The mixture A₂₀B in a one-dimensional trap, with contact forces

20 bosons A of mass 1 and one particle B of mass 6 move in ℝ, each with p²/2m + ½mx² (ħ = ω = 1). A pair at distance r has V = −0.1δ(r) for AA and V = −0.15δ(r) for AB. E is the ground-state energy.

Bounds, including those on the pairs' levels, are rounded outwards (lower ones down, upper ones up). The gap and percentages come from the printed numbers.

The total mass is 20 + 6 = 26. Post's identity makes H − 1/2 a sum of pair terms ½wp² + ½kr² + V, with k = mm′/26 and w = (m + m′)²/(26mm′). For gδ(r) the lowest level is η√(wk), where 2Γ(¾ − η/2)/Γ(¼ − η/2) = −γ and γ = g/(w³k)^¼.
pair | number | k | w | √(wk) | γ | η | level ≥
AA | 190 | 1/26 | 2/13 | 0.07692 | −0.91924 | −0.2499 | −0.0193
AB | 20 | 3/13 | 49/156 | 0.2692 | −0.5158 | 0.1424 | 0.0383
So E ≥ 0.5 − 190 × 0.0193 + 20 × 0.0383 = −2.4010.

The internal kinetic energy of A₂₀ can be reshared, since any normalized mix of pᵢ − P/N, pⱼ − P′/N′ and two species' relative momentum is conjugate to r, with P and P′ their total momenta. A share s from N bosons of total mass M gives like pairs w = 4s/M, and n unlike pairs √w = Σ√(s(N − 1)²/Mn) + √((M + M′)²/26MM′n). A gives 0.85 (was 10/13) to AA and 0.15 (was 3/13) to AB (8 ms to optimize).
pair | w, rounded down | √(wk) | γ | η | level ≥
AA | 0.85 × 1/5 ≥ 0.17000 | 0.08086 | −0.8529 | −0.1775 | −0.0144
AB | [√(0.15 × 361/400) + √(13/1200)]² ≥ 0.22279 | 0.2267 | −0.6674 | 0.0081 | 0.0018
Now E ≥ 0.5 − 190 × 0.0144 + 20 × 0.0018 = −2.2000.

From above take exp(−½Σar²), with a = 0.072 for AA and 0.35 for AB. A pair has ⟨r²⟩ = (1/2)R and ⟨δ⟩ = 1/√(πR), where R is its resistance in a network of conductances a. Modes within A have stiffness 20 × 0.072 + 1 × 0.35 = 1.79. Energies are rounded up.
pair | R | (1/4)a(1/m + 1/m′) | (1/4)kR | ⟨V⟩ | all such pairs
AA | 2/1.79 ≈ 1.1173 | 0.03600 | 0.01075 | −0.05337 | −1.25780
AB | (19/20)/1.79 + 1/7.000 ≈ 0.6736 | 0.10209 | 0.03887 | −0.10311 | 0.75700
With the centre of mass, E ≤ −0.0008.

So −2.2000 ≤ E ≤ −0.0008. The gap 2.1992 is 18% of the trial state's Σ|⟨V⟩| = 12.2, and resharing closed 8% of Post's. Gaussians of the unrounded widths overshoot the reshared levels by totals of 1.8653 for AA and 0.3330 for AB, leaving 0.0009 for the trial state's extra kinetic energy and rounding.

Changing only AB gives:
V for AB | A's share to AB | Post | reshared | upper
0.15δ(r) | 0.061 | 0.815 | 1.643 | 3.770
−0.075δ(r) | 0.1 | −1.343 | −0.871 | 1.010
−0.3δ(r) | 0.25 | −5.215 | −5.185 | −2.152